Two-sided bounds on the three lowest M = 1 levels of charges −1, −1, +6 with masses 2, 1, ∞ in a plane

Particles 1, 2 and 3 have charges −1, −1, +6 and masses 2, 1, ∞, and move in a continuous plane, with 1/r potentials. With ħ = 1,
H = p₁²/4 + p₂²/2 − 6/r₁ − 6/r₂ + 1/r₁₂,
where r₁ and r₂ are measured from particle 3.
The M = 1 sector has angular momentum 1. Its continuum starts at E∞ = −144, the 1s energy of the pair (1, 3). Enclose its lowest levels E₁ ≤ E₂ ≤ E₃, relative to the binding energies Bₖ = E∞ − Eₖ.

Bounds and the final ranges are rounded outwards (lower ends down, upper ends up). Gaps, shortfalls and percentages in the text come from the printed numbers, unless stated otherwise.

Dropping the repulsion. Removing the positive term 1/r₁₂ lowers every level and leaves the hydrogenic energies −36/(n₁ − ½)² − 18/(n₂ − ½)², of which those with both particles above 1s lie in the continuum. So E₁ ≥ −152.000 (1s2p), E₂ ≥ −146.880 (1s3p), E₃ ≥ −145.470 (1s4p) and E₄ ≥ −144.889 (1s5p). Particle 1's orbital is named first. The radial functions begin 1s ∝ exp(−24r₁), 2p ∝ r₂ exp(−4r₂), 3p ∝ r₂(1 − 1.6r₂) exp(−2.4r₂), 4p ∝ r₂(1 − (16/7)r₂ + 0.980r₂²) exp(−(12/7)r₂) and 5p ∝ r₂(1 − (8/3)r₂ + (16/9)r₂² − 0.316r₂³) exp(−(4/3)r₂).

Bazley's projection. Part of the repulsion can be put back: summed over the lowest j of these states, Cauchy–Schwarz gives 1/r₁₂ ≥ Σ |m⟩(D⁻¹)ₘₙ⟨n| with Dₘₙ = ⟨m|r₁₂|n⟩. For 1s2p, 1s3p, 1s4p and 1s5p,
D ≈ [0.502, −0.184, −0.0790, −0.0480; −0.184, 1.50, −0.456, −0.190; −0.0790, −0.456, 3.00, −0.836; −0.0480, −0.190, −0.836, 5.00],
D⁻¹ ≈ [2.13, 0.303, 0.116, 0.0514; 0.303, 0.753, 0.138, 0.0545; 0.116, 0.138, 0.377, 0.0693; 0.0514, 0.0545, 0.0693, 0.214],
whose diagonal keeps 79%, 78%, 76% and 72% of their mean repulsions 2.71, 0.968, 0.493 and 0.298. Adding such a matrix, unrounded, to the j energies and diagonalizing gives the bounds below, for some of the j tried. States left out keep their energies, and are named in brackets where they set a bound.
j | up to | E₁ ≥ | E₂ ≥ | E₃ ≥ | E₄ ≥
1 | 1s2p | −150.008 | −146.880 (1s3p) | −145.470 (1s4p) | −144.889 (1s5p)
2 | 1s3p | −149.931 | −146.165 | −145.470 (1s4p) | −144.889 (1s5p)
3 | 1s4p | −149.910 | −146.136 | −145.098 | −144.889 (1s5p)
4 | 1s5p | −149.900 | −146.126 | −145.085 | −144.659
5 | 1s6p | −149.896 | −146.122 | −145.080 | −144.653
9 | 1s10p | −149.889 | −146.116 | −145.075 | −144.648

Temple and Lehmann. Take the bound on E₄ as ρ = −144.648. No level lies between E₃ and ρ, so (H − E₃)(H + 144.648) ≥ 0. Any ψ with ⟨H⟩ < −144.648 and variance σ² then gives E₃ ≥ ⟨H⟩ − σ²/(−144.648 − ⟨H⟩). Temple's bound uses the third Rayleigh–Ritz function, and Lehmann's the function that maximizes the right-hand side, among
ψ = [w₂P(Ω) + w₁P(Ω − 2)] exp(−24r₁ − 1.9r₂) + [w₂P(Ω − 2) + w₁P(Ω − 3)] exp(−24r₁ − 6.8r₂) + [w₂P(Ω − 1) + w₁P(Ω − 2)] exp(−28r₁ − 28r₂),
where wⱼ = xⱼ + iyⱼ, and each P(n) is a polynomial of degree n in r₁, r₂, r₁₂ (absent for n < 0). In a plane 1/r isn't square-integrable, so ‖Hψ‖ is finite only if the poles cancel. P is therefore restricted so that each term has the logarithmic slopes −24 in r₁, −12 in r₂ and 4/3 in r₁₂ at every contact where it doesn't vanish. The first that qualifies is, to three digits,
w₂(1 + (4/3)r₁₂) exp(−24r₁ − 1.9r₂).
For φ = w₂ exp(−24r₁ − 1.9r₂), with θᵢ the angle at particle i,
Hφ/φ ≈ −145.805 − 3.15/r₂ + 1/r₁₂,
[H, r₁₂]φ/φ ≈ −1.75/r₁₂ + 12 cos θ₁ + 1.9 cos θ₂ + w₁/(w₂r₁₂),
so a factor 1 + (4/3)r₁₂ cancels φ's pole at r₁₂ = 0. The table gives the Ritz upper bound, that function's variance, the two lower bounds, and the gap from Lehmann to Ritz.
Ω | terms | Ritz | σ² | Temple | Lehmann | gap/B₃ | seconds
2 | 5 | −143.7 | 281 | – | – | – | 0.3
3 | 18 | −144.996 | 1.56 | −149.5 | −145.54 | 0.53 | 0.6
4 | 51 | −145.016 | 0.359 | −146.00 | −145.102 | 0.084 | 1
5 | 111 | −145.0187 | 0.0101 | −145.046 | −145.0269 | 0.0080 | 2
6 | 203 | −145.0187 | 0.00186 | −145.0238 | −145.0221 | 0.0033 | 4
Up to Ω = 2 the Ritz value exceeds −144.648, so no lower bound is given. Interval arithmetic certifies −145.0221 ≤ E₃ ≤ −145.0187, and the upper bound gives the scale B₃ ≈ 1.019.

Where the slack in E₃ is. By quadrature, each range of the larger distance holds these shares of the Ritz function's probability and variance:
max(r₁, r₂) | probability at Ω = 5 | σ² at Ω = 3 | σ² at Ω = 5
below 0.01 | < 0.1% | 1.5% | 1.5%
0.01 to 0.2 | 0.4% | 67.9% | 68.5%
0.2 to 4 | 61.2% | 30.1% | 25.2%
4 to 9 | 38.4% | 0.5% | 4.8%
above 9 | < 0.1% | < 0.1% | < 0.1%

Level 2. The lower bound on E₃, rounded down, now serves as ρ = −145.023, with
ψ = [w₂P(Ω) + w₁P(Ω − 2)] exp(−24r₁ − 1.5r₂) + [w₂P(Ω − 1) + w₁P(Ω − 2)] exp(−28r₁ − 28r₂). Its first term has Hφ/φ ≈ −145.125 − 3.75/r₂ + 1/r₁₂.
Ω | terms | Ritz | σ² | Temple | Lehmann | gap/B₂ | seconds
2 | 5 | −145.707 | 54.8 | −226 | −146.41 | 0.35 | 0.4
3 | 17 | −145.909 | 37.8 | −189 | −146.02 | 0.056 | 0.6
4 | 46 | −145.965 | 19.4 | −167 | −146.008 | 0.022 | 0.9
5 | 94 | −145.984 | 8.95 | −155.3 | −146.007 | 0.012 | 1
6 | 165 | −145.991 | 3.64 | −149.8 | −146.007 | 0.0080 | 3
7 | 263 | −145.994 | 1.27 | −147.4 | −146.007 | 0.0065 | 6
At Ω = 3, by the unrounded values, Lehmann gives up about 0.62 in ⟨H⟩ to cut σ² from 37.8 to 0.190. So −146.007 ≤ E₂ ≤ −145.994, and the upper bound gives the scale B₂ ≈ 1.994.

What mattered for E₂. With the space at Ω = 5 restricted in one way at a time, the unrounded bounds lie this far from the unrounded Ritz value at Ω = 7, in units of B₂:
restriction | terms | Ritz above | Lehmann below
full space | 94 | 0.0048 | 0.0062
without exp(−28r₁ − 28r₂) | 57 | 0.0068 | 0.0063
only the factor w₂ | 70 | 0.0053 | 0.0062
Lifting the cusp conditions, at the price of an infinite variance, takes the Ritz excess from 0.14 to 0.013 at Ω = 2 (16 terms), from 0.043 to 5.3e-4 at Ω = 3 (38 terms) and below zero at Ω = 4 (75 terms).

Level 1. The lower bound on E₂, rounded down, now serves as ρ = −146.01, with
ψ = [w₂P(Ω) + w₁P(Ω − 2)] exp(−24r₁ − 5.6r₂) + [w₂P(Ω − 1) + w₁P(Ω − 2)] exp(−28r₁ − 28r₂). Its first term has Hφ/φ ≈ −159.68 + 2.4/r₂ + 1/r₁₂.
Ω | terms | Ritz | σ² | Temple | Lehmann | gap/B₁ | seconds
1 | 1 | −148.34 | 76.09 | −181 | −181 | 5.9 | 0.06
2 | 5 | −149.45 | 8.91 | −152.1 | −151.0 | 0.28 | 0.1
3 | 17 | −149.528 | 1.35 | −149.92 | −149.71 | 0.033 | 0.2
4 | 46 | −149.533 | 0.402 | −149.65 | −149.575 | 0.0076 | 0.4
5 | 94 | −149.5336 | 0.0447 | −149.547 | −149.5421 | 0.0015 | 0.8
6 | 165 | −149.5337 | 0.0187 | −149.5391 | −149.5379 | 7.6e-4 | 2
7 | 263 | −149.5337 | 0.0104 | −149.5367 | −149.5362 | 4.5e-4 | 5
So −149.5362 ≤ E₁ ≤ −149.5337, and the upper bound gives the scale B₁ ≈ 5.534.

Uncertified moments of three trial functions for E₁:
function | Ritz, Ω = 3 | Lehmann, Ω = 3 | Ritz, Ω = 7
⟨r₁⟩ | 0.04166 | 0.04165 | 0.04166
⟨r₂⟩ | 0.5967 | 0.6075 | 0.6025
⟨r₁₂⟩ | 0.5983 | 0.6090 | 0.6041
⟨1/r₁₂⟩ | 2.239 | 2.190 | 2.230

Bazley's slack. At j = 9, with an eigenvector of about 0.996 1s2p − 0.083 1s3p − 0.025 1s4p − 0.012 1s5p + …, the bound E₁ ≥ −149.889 falls short of the best upper bound by 0.064 B₁. By the unrounded bounds, adding the single state 2s2p recovers 0.0072% of the shortfall and 2p2s 0.34%. Adding 2s3p recovers under 0.001%. These gains needn't add, and these states together recover 0.34%.

What follows. Far out, particle 2 feels −5/r, so B = 12.5/ν² defines an effective quantum number ν. The last 3 columns show how far each lower bound falls short of the best upper one, divided by that level's scale.
k | Bₖ | ν | no repulsion | Bazley | Lehmann
1 | 5.5337 to 5.5362 | 1.5026 to 1.5030 | 0.45 | 0.064 | 4.5e-4
2 | 1.994 to 2.007 | 2.495 to 2.504 | 0.44 | 0.061 | 0.0065
3 | 1.0187 to 1.0221 | 3.497 to 3.503 | 0.44 | 0.055 | 0.0033